A correlation in the attractive lattice gas on the edge-decorated cubic lattice

The infinite edge-decorated cubic lattice has sites A, B, C and D in each cell (x,y,z). The bonds are A–C, A–C(0,0,−1), B–C, B–C(−1,0,0), C–D, C–D(0,−1,0) and their translates, where a bare letter means cell 0. Each site holds n = 0 or 1 particles. The Boltzmann weight has a factor 4^(nᵢnⱼ) for each bond and (1/5)^nᵢ for each site. Bound ⟨nᵢnⱼ⟩ on sites A and C, averaged over the lattice's symmetries, in any periodic Gibbs state.

Bounds are rounded outwards (lower ones down, upper ones up), and the gaps between them come from the printed numbers.

Averaging over lattice symmetries keeps a state Gibbs. In a Gibbs state any finite set of free sites has Boltzmann probabilities given its boundary (the Dobrushin–Lanford–Ruelle equations), but the boundary's distribution is unknown. So any quantity's average lies between its least and greatest conditional mean, and terms that average to zero by symmetry may be added to it first. The tables give these conditional means, with one boundary state for each distinct row of means, and in each ⟨X⟩ is the wanted average.

Let site 0 = A be free, with the boundary 1 = C, 2 = C(0,0,−1). Take X = (n₀n₁ + n₀n₂)/2.
boundary | odds 0:1 | X
00 | 5:1 | 0
01 | 5:4 | 2/9
11 | 5:16 | 16/21
X is least at 00, so ⟨X⟩ ≥ 0. X is greatest at 11, so ⟨X⟩ ≤ 16/21.

Let sites 0 = C(0,0,−1) and 1 = A be free, with the boundary 2 = A(0,0,−1), 3 = B(0,0,−1), 4 = B(1,0,−1), 5 = D(0,0,−1), 6 = D(0,−1,−1), 7 = C. Take X = n₀n₁, Y = n₁, V = (n₂ + n₃ + n₄ + n₅ + n₆)/5 and W = n₁n₇. By symmetry ⟨Y⟩ = ⟨V⟩ and ⟨X⟩ = ⟨W⟩.
boundary | odds 00:01:10:11 | X | Y | V | W | X + (9/7)(Y − V) + (13/8)(X − W) | X + (1/7)(Y − V) + (3/4)(X − W)
000000 | 25:5:5:4 | 4/39 | 3/13 | 0 | 0 | 0.566 | 0.212
000001 | 25:20:5:16 | 8/33 | 6/11 | 0 | 6/11 | 0.451 | 0.093
000010 | 25:5:20:16 | 8/33 | 7/22 | 1/5 | 0 | 0.788 | 0.441
000011 | 25:20:20:64 | 64/129 | 28/43 | 1/5 | 28/43 | 0.824 | 0.444
000110 | 25:5:80:64 | 32/87 | 23/58 | 2/5 | 0 | 0.961 | 0.643
000111 | 25:20:80:256 | 256/381 | 92/127 | 2/5 | 92/127 | 1.004 | 0.679
001110 | 25:5:320:256 | 128/303 | 87/202 | 3/5 | 0 | 0.891 | 0.715
001111 | 25:20:320:1024 | 0.73722 | 348/463 | 3/5 | 348/463 | 0.909 | 0.7481
011110 | 25:5:1280:1024 | 0.4387 | 343/778 | 4/5 | 0 | 0.690 | 0.716
011111 | 25:20:1280:4096 | 0.7556 | 0.7593 | 4/5 | 0.7593 | 0.697 | 0.747
111110 | 25:5:5120:4096 | 2048/4623 | 1367/3082 | 1 | 0 | 1379/3082 | 0.696
111111 | 25:20:5120:16384 | 0.7603 | 0.7612 | 1 | 0.7612 | 0.452 | 0.726
X + (9/7)(Y − V) + (13/8)(X − W) is least at 111110, so ⟨X⟩ ≥ 1379/3082. X + (1/7)(Y − V) + (3/4)(X − W) is greatest at 001111, so ⟨X⟩ ≤ 0.7481.

Let sites 0 = B(0,0,−1), 1 = C(0,0,−1) and 2 = A be free, with the boundary 3 = C(−1,0,−1), 4 = A(0,0,−1), 5 = B(1,0,−1), 6 = D(0,0,−1), 7 = D(0,−1,−1), 8 = C. Take X = (n₀n₁ + n₁n₂)/2, Y = (n₀n₃ + n₁n₄ + n₁n₅ + n₁n₆ + n₁n₇ + n₂n₈)/6, V = n₀n₂ and W = (n₄n₆ + n₄n₇ + n₅n₆ + n₅n₇)/4. By symmetry ⟨X⟩ = ⟨Y⟩ and ⟨V⟩ = ⟨W⟩.
boundary | X | Y | V | W | X + (27/5)(X − Y) − (17/10)(V − W) | X + (3/8)(X − Y) − (1/9)(V − W)
000000 | 4/29 | 0 | 7/87 | 0 | 0.746 | 0.181
000001 | 38/153 | 44/459 | 28/153 | 0 | 0.761 | 0.285
000010 | 2/7 | 3/28 | 23/168 | 0 | 1.017 | 0.337
000011 | 4/9 | 121/513 | 46/171 | 0 | 1.113 | 0.493
000110 | 16/41 | 12/41 | 29/164 | 0 | 1011/1640 | 0.407
000111 | 304/549 | 0.4287 | 58/183 | 0 | 0.690 | 0.565
001010 | 16/41 | 12/41 | 29/164 | 1/4 | 1.041 | 0.435
001011 | 304/549 | 0.4287 | 58/183 | 1/4 | 1.115 | 0.593
001110 | 64/149 | 72/149 | 0.192 | 1/2 | 0.663 | 0.444
001111 | 0.5900 | 0.6149 | 0.3328 | 1/2 | 0.740 | 0.599
011110 | 256/581 | 384/581 | 0.196 | 1 | 0.618 | 0.447
011111 | 0.59983 | 0.78966 | 0.33716 | 1 | 0.702 | 0.602
100001 | 56/141 | 86/423 | 56/141 | 0 | 0.769 | 0.426
100011 | 448/723 | 0.36976 | 368/723 | 0 | 1.104 | 0.657
100111 | 0.7205 | 0.5635 | 464/829 | 0 | 0.617 | 0.717
101011 | 0.7205 | 0.5635 | 464/829 | 1/4 | 1.042 | 0.745
101111 | 0.7511 | 0.7454 | 0.5751 | 1/2 | 0.654 | 0.745
111111 | 0.7591813 | 0.9178736 | 0.5791299 | 1 | 0.618 | 0.74644
X + (27/5)(X − Y) − (17/10)(V − W) is least at 000110, so ⟨X⟩ ≥ 1011/1640. X + (3/8)(X − Y) − (1/9)(V − W) is greatest at 111111, so ⟨X⟩ ≤ 0.7465.

Using every such identity gives a linear program for the boundary states' probabilities. Each row below adds one set of free sites, which replaces any that it contains. Gaps are relative to |⟨nᵢnⱼ⟩|, which is 0.726 at the last row's midpoint.
region added | unknowns | ⟨nᵢnⱼ⟩ ≥ | ⟨nᵢnⱼ⟩ ≤ | gap | time
each single site | 13 | 0.559 | 0.743 | 25% | 0.03 s
C(0,0,−1), A | 24 | 0.715 | 0.729 | 1.9% | 0.01 s
A, C, A(0,0,1) | 18 | 0.7186 | 0.7275 | 1.2% | 0.02 s
B(0,0,−1), C(0,0,−1), A | 48 | 0.7211 | 0.7266 | 0.76% | 0.05 s
D(0,−1,−1), B(0,0,−1), C(0,0,−1), A | 38 | 0.7211 | 0.7266 | 0.76% | 0.05 s
A, B, C, B(1,0,0), A(0,0,1) | 38 | 0.7211 | 0.7266 | 0.76% | 0.06 s
D(0,−1,0), A, B, C, B(1,0,0), A(0,0,1) | 24 | 0.7211 | 0.7266 | 0.76% | 0.04 s
D(0,−1,0), A, B, C, D, B(1,0,0), A(0,0,1) | 10 | 0.7211 | 0.7266 | 0.76% | 0.07 s
D(0,−1,0), C(−1,0,0), A, B, C, D, B(1,0,0), A(0,0,1) | 220 | 0.72622 | 0.72647 | 0.034% | 3 s
A, B, C, B(1,0,0), A(0,0,1), B(0,0,1), C(0,0,1), B(1,0,1), A(0,0,2) | 436 | 0.72626 | 0.72645 | 0.026% | 17 s

In row 8, the range is [0.3088, 0.7391] from one region and its own symmetries alone, [0.7211, 0.7266] with identities between single sites and the same with those between pairs. The largest shifts, in total variation, that each neighbour alone can cause in a site's distribution sum to as much as 6×20/63 ≈ 1.90, so Dobrushin's criterion does not apply. With the weight 4^(nᵢnⱼ) changed to w^(nᵢnⱼ), row 8 gives [0.0817, 0.0834] at w = 5/3, [0.2764, 0.2861] at w = 5/2, [0.8755, 0.8758] at w = 6 and [0.9523, 0.9524] at w = 10.